Using the spin of an open shell in a 2-RDM bound: 6 electrons in 6 orbitals of triplet cyanocarbene with its N–C2–C3 angle at 120°

Triplet cyanocarbene (C₂HN, SMILES N#C[CH], with its heavy atoms numbered from the left), with its N–C2–C3 angle set to 120°. It lies in the xy plane. Bond lengths in Å: N–C2 1.20; C2–C3 1.27. We keep 6 electrons in 6 localized ROHF/cc-pVDZ orbitals of the triplet, and freeze the other 14. Filled in the mean field: 1 = π(N–C2), 2 = πz(N–C2). Half filled: 3 = pz(N) − pz(C3), 4 = p(N) + p(C3). Empty: 5 = π*(N–C2), 6 = πz*(N–C2–C3).

H = Σ h_pq E_pq + ½ Σ (pq|rs)(E_pq E_rs − δ_qr E_ps), where E_pq = a_p†a_q + b_p†b_q, and a and b annihilate up and down electrons. Our bounds are for this finite model, defined by these rounded integrals, with h_pq = h_qp, (pq|rs) = (qp|rs) = (rs|pq) and all others zero. Repulsion integrals under 6 were replaced by their mean field. All energies are in millihartree.
h11 = −2522, h22 = −2523, h33 = −2105, h44 = −2063, h55 = −2156, h66 = −2069, h14 = 21, h15 = 6, h23 = −27, h26 = 68, h36 = −127, h45 = 90
(11|11) = 481, (11|22) = 439, (11|33) = 337, (11|44) = 345, (11|55) = 493, (11|66) = 449, (22|22) = 487, (22|33) = 360, (22|44) = 333, (22|55) = 462, (22|66) = 474, (33|33) = 456, (33|44) = 429, (33|55) = 335, (33|66) = 383, (44|44) = 489, (44|55) = 333, (44|66) = 359, (55|55) = 549, (55|66) = 469, (66|66) = 505
(12|12) = 19, (13|13) = 6, (14|14) = 60, (15|15) = 138, (16|16) = 22, (23|23) = 84, (24|24) = 7, (25|25) = 14, (26|26) = 112, (34|34) = 21, (35|35) = 6, (36|36) = 82, (45|45) = 48, (46|46) = 7, (56|56) = 21
(11|14) = −41, (11|15) = −34, (11|23) = 33, (11|26) = −33, (11|36) = 46, (11|45) = −28, (22|14) = −43, (22|15) = 12, (22|23) = 59, (22|36) = 67, (22|45) = −40, (33|14) = 41, (33|15) = 12, (33|23) = −46, (33|26) = 17, (33|36) = −54, (33|45) = 23, (44|14) = 63, (44|15) = 16, (44|23) = −50, (44|26) = 9, (44|36) = −59, (44|45) = 39, (55|14) = −68, (55|23) = 65, (55|36) = 75, (55|45) = −57, (66|14) = −24, (66|15) = −30, (66|23) = 22, (66|26) = −43, (66|36) = 41, (66|45) = −18
(12|16) = −8, (12|34) = −7, (12|56) = 18, (13|24) = −6, (14|15) = −24, (14|23) = −56, (14|26) = −18, (14|36) = −54, (14|45) = 45, (15|23) = 48, (15|26) = 95, (15|36) = 26, (15|45) = −49, (16|25) = 14, (16|56) = −10, (23|26) = 49, (23|36) = 72, (23|45) = −48, (26|36) = 20, (26|45) = −31, (34|46) = −7, (34|56) = −6, (35|56) = 6, (36|45) = −48

How cheaply can we narrow the window on the energy E of the lowest triplet, and how much comes from its spin alone? The variational 2-RDM (two-electron reduced density matrix) lower bound, or bootstrap, is a semidefinite program. Its unknowns are the one- and two-body moments (expectation values), and it minimizes ⟨H⟩ under conditions that the true state meets. The moments that it finds, the minimizer, need not be those of any state. They can be taken real, and averaged over spin rotations and the changes of orbitals' signs that leave H unchanged. For an open shell, averaging over rotations makes the program smaller but the bound weaker. We start with the sum rules ⟨N⟩ = 6, ⟨E_pq N⟩ = 6⟨E_pq⟩ and ⟨S²⟩ = 2, and with ⟨O†O⟩ ≥ 0 for every O that removes two electrons (the P condition), adds two (Q) or moves one (G). Our plan from the start is to take the state with Sz = S in place of the average over rotations. In the first step we compare that with some cheap conditions, and then we set a target for the gap. At each later step we try further conditions, going on to larger ones, up to a limit, if none gains much. We shortlist them by their results, and from that list keep the cheapest that meets the target, or else the cheapest that gains at least nine tenths as much as the best.

For orbital 1, say, α1 = a1†a1, β1 = b1†b1, α1′ = 1 − α1, n1 = E11, m1 = 2 − n1, q1 = n1 − 1, S1 is its spin, and z1, s1 and d1 project on zero, single and double occupation. A configuration lists the number of electrons in each orbital. The upper bound comes from a trial state, here the lowest triplet eigenvector, at −8667.90. Its main configurations, with their weights rounded down, are 221100 86.7%, 211101 2.3%, 121110 1.9%, 021120 1.6%, 111111 1.4%, 212100 1.0%. Numbers are computed in floating point unless they are called proved. Proved bounds are rounded outwards. Unproved energies and gains can be off by 1 in their last digit, as we round them so that they add up. Working uses the printed numbers, an expectation value given without working uses the unrounded moments, and a 0 may be a small number rounded.

Step 1. P, Q and G give −8690.21, which leaves a gap of 22.31. We show a few of the moments, rounded, in units of 10⁻³. We mostly pick ones that differ a lot from the trial state's, or that a test below depends on.
moment | meaning | trial state | minimizer
z1 | π(N–C2) empty | 20 | 39
m1n5 | holes in π(N–C2) times electrons in π*(N–C2) | 121 | 176
m2n6 | holes in πz(N–C2) times electrons in πz*(N–C2–C3) | 85 | 130
S1·S3 | spin correlation of π(N–C2) and orbital 3 | 0 | 14
S2·S6 | spin correlation of πz(N–C2) and πz*(N–C2–C3) | −3 | −9
S3·S5 | spin correlation of orbital 3 and π*(N–C2) | 7 | 17
E51E62 | electrons from π(N–C2) to π*(N–C2) and from πz(N–C2) to πz*(N–C2–C3) | −203 | −296
Against the trial state, the minimizer changes the terms of H that move no electrons by +16.7. Among the others, it saves most on moving two electrons from π(N–C2) and πz(N–C2) to π*(N–C2) and πz*(N–C2–C3) (−16.6), then a pair from π(N–C2) to π*(N–C2) (−9.8), then a pair from πz(N–C2) to πz*(N–C2–C3) (−6.7).

In this step we search separately for inequalities that involve the total spin, and reserve up to two numbered tests for them, even if other kinds of test promise more. To find the other numbered tests, we scan thousands of simple inequalities at the minimizer, and pick a few that it breaks, favouring short ones with a large estimated gain. For contrast, we sometimes add one that it meets.

(1) Let T = S2 + S3 + S6, the spin of πz(N–C2), orbital 3 and πz*(N–C2–C3), and R = S − T. They must couple to spin 1, so T·S = ½(S² + T² − R²) is 0 if T² = 0, and otherwise has these ranges: T² = ¾, −½ to 1; T² = 2, −1 to 2; T² = 15/4, −3/2 to 5/2. So 4 T² − 3 T·S ≥ 0.
⟨T²⟩ = ⟨¾ s2 + ¾ s3 + ¾ s6 + 2 S2·S3 + 2 S2·S6 + 2 S3·S6⟩ = ¾(45) + ¾(974) + ¾(26) + 2(−10) + 2(−9) + 2(−25) ≈ 696
⟨T·R⟩ = ⟨S1·S2 + S2·S4 + S2·S5 + S1·S3 + S3·S4 + S3·S5 + S1·S6 + S4·S6 + S5·S6⟩ = −7 + 18 + 9 + 14 + 227 + 17 + 8 + 3 + (−8) = 281
With T·S = T² + T·R, ⟨4 T² − 3 T·S⟩ = ⟨T² − 3 T·R⟩ = 696 − 3(281) = −147, which is impossible. The trial state gives 17.2.

(2) An odd number of electrons in πz(N–C2), orbital 3 and πz*(N–C2–C3) leaves a net spin. With Y = m2 − q3 − n6 and T = S2 + S3 + S6, Y + 2Tz is odd, so its square is at least 1, and averaging over rotations gives 3Y² + 4T² ≥ 3.
⟨Y²⟩ = ⟨1 + m2 + n6 + 2 z2 − s3 + 2 d6 − 2 m2q3 − 2 m2n6 + 2 q3n6⟩ = 1000 + 97 + 79 + 2(26) − 974 + 2(26) − 2(24) − 2(130) + 2(1) = 0
⟨T²⟩ = ⟨¾ s2 + ¾ s3 + ¾ s6 + 2 S2·S3 + 2 S2·S6 + 2 S3·S6⟩ = ¾(45) + ¾(974) + ¾(26) + 2(−10) + 2(−9) + 2(−25) ≈ 696
⟨3Y² + 4T² − 3⟩ = 3(0) + 4(696) − 3000 = −216, which is impossible. The trial state gives 24.7.

(3) The spin of orbital 3 can couple to π(N–C2) only while that holds one electron, and S1·S3 is −¾ in a singlet and ¼ in a triplet. So S1·S3 ≤ ¼ s1.
⟨¼ s1 − S1·S3⟩ = ¼(25) − 14 = −7.75, which is impossible. The trial state gives 11.6. Mixing in 7.75/19.35 ≈ 40% of the trial state would repair it, so alone it can close at most that much of the gap.

Erdahl's T1 condition is ⟨O†O + OO†⟩ ≥ 0 for any sum O of products of three annihilators. The three-body terms cancel. Braces limit O to some orbitals. Doublet or quartet limits O to that spin. We can ask that a few orbitals have a positive reduced density matrix, with only the electron numbers and spins that the other orbitals can complete. Its higher moments are new unknowns, shared with any other condition on those orbitals. Three-positivity is ⟨O†O⟩ ≥ 0 for every O with terms of degree one and three, with the three-body moments as new unknowns.
A condition's cost is its number of Lagrange multipliers: one for an equation or inequality, and r(r + 1)/2 for each spin block with r rows, which makes 2034 for P, Q and G. Its least eigenvalue is that of its matrix at the current minimizer, in the moments' units, with a row for each distinct product of operators. Its gain is the rise in the bound when we add it and solve again. A density matrix has a row for each allowed state. Higher moments are chosen to make the least eigenvalue as large as possible, even where kept conditions share them.
Instead of averaging over rotations, we can take the member |ψ⟩ of the multiplet with Sz = S. Its up and down moments are then separate unknowns, the sum rules say that N↑ − 4, N↓ − 2 and S₊ = Σ a_p†b_p annihilate it, and each block has one change in Sz instead of one spin.
To search for good orbitals for a type of condition, we estimate the gains of many choices, solve with up to three of the most promising, and list the best. Other candidates may just take the orbitals of a numbered test. In all we solve with 14 conditions, and list 10.
condition | cost | least eigenvalue | gain
(1) alone | 1 | – | 1.95
(3) alone | 1 | – | 0.16
density matrix of {1,3} | 15 | −4.1 | 0.16
(2) for every choice of orbitals | 20 | – | 1.51
(1) for every choice of orbitals | 20 | – | 1.95
quartet T1 | 210 | −9.7 | 3.47
T1 on {1,3,4,5} | 220 | −16 | 2.47
density matrices of {1,3,5}, {1,4,5}, {2,3,6} and {2,4,6} | 412 | −1.8 | 5.00
three-positivity on {2,3,6} | 1094 | −13 | 2.42
P, Q and G for Sz = S | 5772 | – | 15.77
Taking Sz = S gains most in this table, but we put a low cap on the others' cost. Adding all of T1 instead would gain 11.50 at a cost of 2695. As planned, we take Sz = S from now on, and the gap falls to 6.54. We set a target of 0.7.

Step 2. The unit is now 10⁻⁴.
moment | meaning | trial state | minimizer
q4n6 | excess electrons in orbital 4 times electrons in πz*(N–C2–C3) | 12 | 61
α3 − β3 | spin density of orbital 3 | 9357 | 9255
α4 − β4 | spin density of orbital 4 | 9434 | 9295
S1·S3 | spin correlation of π(N–C2) and orbital 3 | 1 | 30
E62² | a pair from πz(N–C2) to πz*(N–C2–C3) | −1890 | −2153

T2 is like T1, but for products of a creator followed by two annihilators. The negative eigenvalues of the whole T1 matrix, over spin orbitals, add up to −1542 in those units, with most weight on products of the orbitals 156 (7%), 126 (7%), 256 (6%) and 125 (6%). Those of T2 add up to −6932, led by 6†26 (2%), 1†15 (2%), 2†15 (2%) and 5†16 (2%).

(4) This tests the amplitude for moving two electrons from orbitals 3 and 4 to π(N–C2) and πz*(N–C2–C3) with the T2 operators u = a6†a4b4, v = a3†b1a4 and w = a6†b1a4, writing (u,v) for ⟨u†v + vu†⟩.
(u,u) = ⟨α4β4α6′ + α4′β4′α6⟩ = ⟨α6 + α4β4 − α4α6 − β4α6⟩ = 483 + 70 − 427 − 112 = 14
(v,v) = ⟨β1α3′α4 + β1′α3α4′⟩ = ⟨α4 + β1′α3 − β1′α4 − α3α4⟩ = 9549 + 460 − 362 − 9313 = 334
(w,w) = ⟨β1α4α6′ + β1′α4′α6⟩ = ⟨α4 − β1′α4 + β1′α6 − α4α6⟩ = 9549 − 362 + 228 − 427 = 8988
(u,v) = ⟨a6†b1†b4a3⟩ = −113
(u,w) = ⟨−b4†b1α4 + b4†b1α6⟩ = −199 + 20 = −179
(v,w) = ⟨a6†a3β1′ − a6†a3α4⟩ = 31 − 381 = −350
For O = 20u + 7v + w, (O,O) = 400(14) + 49(334) + 8988 + 280(−113) + 40(−179) + 14(−350) = −12746, which is impossible. The trial state gives 9556. So alone it can close at most 12746/22302 ≈ 57% of the gap.

T2′ extends T2 by letting each of its two squares add its own single annihilators, on any of the same orbitals, to O. Three sets in braces give the orbitals for each of O's three factors. Spin-resolved P, Q and G count only the part of O|ψ⟩ whose spin equals its Sz = M ≥ 0. With O′ = [S₊, O] and O″ = [S₊, O′], its squared norm is ⟨O†O⟩ − ⟨O′†O′⟩/(2M + 2) + ⟨O″†O″⟩/(2(2M + 2)(2M + 3)).
We solve with 15 conditions, and list 10.
condition | cost | least eigenvalue | gain
(4) alone | 1 | – | 0.03
T2 on {3,6}†{4}{1,4} | 78 | −36 | 0.06
T2 on {1,2} | 116 | 85 | 0.00
T1 on {1,2,5,6} | 620 | −34 | 0.52
spin-resolved Q | 906 | −19 | 0.03
spin-resolved P | 906 | −25 | 0.05
T2′ on {2,6}†{4,5}{1,4,5} | 1098 | −38 | 0.32
T1 on {2,6}{1,4,5}{2,3,6} | 1212 | −79 | 1.82
T2 on {2,3,6}†{4,5}{1,4,5} | 1212 | −68 | 1.13
spin-resolved G | 3960 | −37 | 0.55
We keep T1 on {2,6}{1,4,5}{2,3,6}, and the gap falls to 4.72.

Step 3.
moment | meaning | trial state | minimizer
n5 | electrons in π*(N–C2) | 1040 | 1142
α3 − β3 | spin density of orbital 3 | 9357 | 9293
α4 − β4 | spin density of orbital 4 | 9434 | 9334
S1·S3 | spin correlation of π(N–C2) and orbital 3 | 1 | 22
E51E62 | electrons from π(N–C2) to π*(N–C2) and from πz(N–C2) to πz*(N–C2–C3) | −2025 | −2170

The negative eigenvalues of T1 add up to −630, led by 156 (8%), 125 (7%), 236 (7%) and 145 (6%). Those of T2 add up to −2922, led by 2†15 (3%), 3†15 (3%), 6†15 (2%) and 4†15 (2%).

(5) X = q4 + n5 − m1, the electrons in π(N–C2), orbital 4 and π*(N–C2) less 3, takes integer values, so X² ≥ X.
⟨X⟩ = ⟨q4 + n5 − m1⟩ = 4
⟨X²⟩ = ⟨1 + 3 α1′ + 3 β1′ − α4 − β4 − α5 − β5 + 2 α1′β1′ − 2 α1′α4 − 2 β1′α4 − 2 α1′β4 − 2 β1′β4 − 2 α1′α5 − 2 β1′α5 − 2 α1′β5 − 2 β1′β5 + 2 α4β4 + 2 α4α5 + 2 β4α5 + 2 α4β5 + 2 β4β5 + 2 α5β5⟩ = 14
⟨½X(X − 1)⟩ = ½(14) − ½(4) = 5, so it holds. The trial state gives 14.1.

We solve with 25 conditions, and list 12. From a long list like this one we also drop some at random, but never the best of all.
condition | cost | least eigenvalue | gain
(5) for every choice of orbitals | 20 | – | 0.00
density matrix of {2,3,6} | 205 | – | 0.14
T2′ on {2,3}†{4}{4,5} | 278 | −4.4 | 0.00
density matrices of {1,2,5}, {1,4,5}, {1,5,6} and {2,3,6} | 820 | – | 0.45
spin-resolved P | 906 | −8.7 | 0.01
spin-resolved Q | 906 | −4.3 | 0.00
T2 on {2,3,6}†{4,5}{1,4,5} | 1212 | −26 | 0.36
T1 on {1,2,4,5,6} | 2660 | −23 | 0.74
T2′ on {2,3,5,6}†{2,3}{2,3,6} | 2912 | −10 | 0.04
spin-resolved G | 3960 | −40 | 0.28
all of T1 | 8610 | −47 | 1.91
T2 on {1,2,3,4,5,6}†{1,4,5}{1,3,4,5} | 17334 | −29 | 0.81
We keep all of T1, and the gap falls to 2.81.

Step 4.
moment | meaning | trial state | minimizer
s3 | orbital 3 singly occupied | 9679 | 9630
s4 | orbital 4 singly occupied | 9695 | 9646
α3 − β3 | spin density of orbital 3 | 9357 | 9304
α4 − β4 | spin density of orbital 4 | 9434 | 9368
E51E62 | electrons from π(N–C2) to π*(N–C2) and from πz(N–C2) to πz*(N–C2–C3) | −2025 | −2218
Against the trial state, the minimizer changes the terms of H that move no electrons by +5.11. Among the others, it saves most on moving two electrons from π(N–C2) and πz(N–C2) to π*(N–C2) and πz*(N–C2–C3) (−3.33).

The whole T1 matrix has hardly any negative part. The negative eigenvalues of T2 add up to −523, led by 5†15 (4%), 6†26 (3%), 1†15 (2%) and 5†16 (2%).

We solve with 10 conditions, and list 8.
condition | cost | least eigenvalue | gain
density matrix of {1,2,3} | 205 | – | 0.00
spin-resolved P | 906 | −4.2 | 0.01
spin-resolved Q | 906 | −2.9 | 0.01
T1 on {1,2,3,4,5} | 2660 | 0.35 | 0.00
spin-resolved G | 3960 | −12 | 0.11
T2 on {1,2,3,4,5,6}†{1,4,5}{1,3,4,5} | 17334 | −4.9 | 0.06
T2′ on {1,2,3,5,6} | 36960 | −13 | 0.46
T2 on {1,2,3,4,5,6}†{2,3,5,6}{1,2,3,5,6} | 45480 | −12 | 0.54
The last addition has cut the gain of T2 on {1,2,3,4,5,6}†{1,4,5}{1,3,4,5} from 0.81 to 0.06. We keep T2 on {1,2,3,4,5,6}†{2,3,5,6}{1,2,3,5,6}, and the gap falls to 2.27.

In one more step we solve with 7 conditions, but the one that we would keep narrows the gap by only 7%. We stop without it.

The bound falls short of the target. All three spin-resolved conditions, in place of our additions, would leave 5.95. Leaving out each addition in turn would lose 0.00, 0.40 and 0.54. For comparison, P, Q and G for Sz = S would leave 2.81 with all of T1 at a cost of 8610, or 0.77 with all of T2′ at a cost of 109632.

For the conditions that we kept, the Lagrange multipliers write H as a constant plus terms with nonnegative expectation values (a sum-of-squares certificate, too long to print). Rounding them and the trial state, checking in exact arithmetic and rounding the result outwards proves −8670.17 ≤ E ≤ −8667.89.
Evaluating the certificate in the trial state shows where the remaining gap is, rounded so as to add up: 0.03 in P, 0.04 in Q, 1.18 in G, 0.35 in all of T1 and 0.67 in T2 on {1,2,3,4,5,6}†{2,3,5,6}{1,2,3,5,6}. The other condition has under 0.01.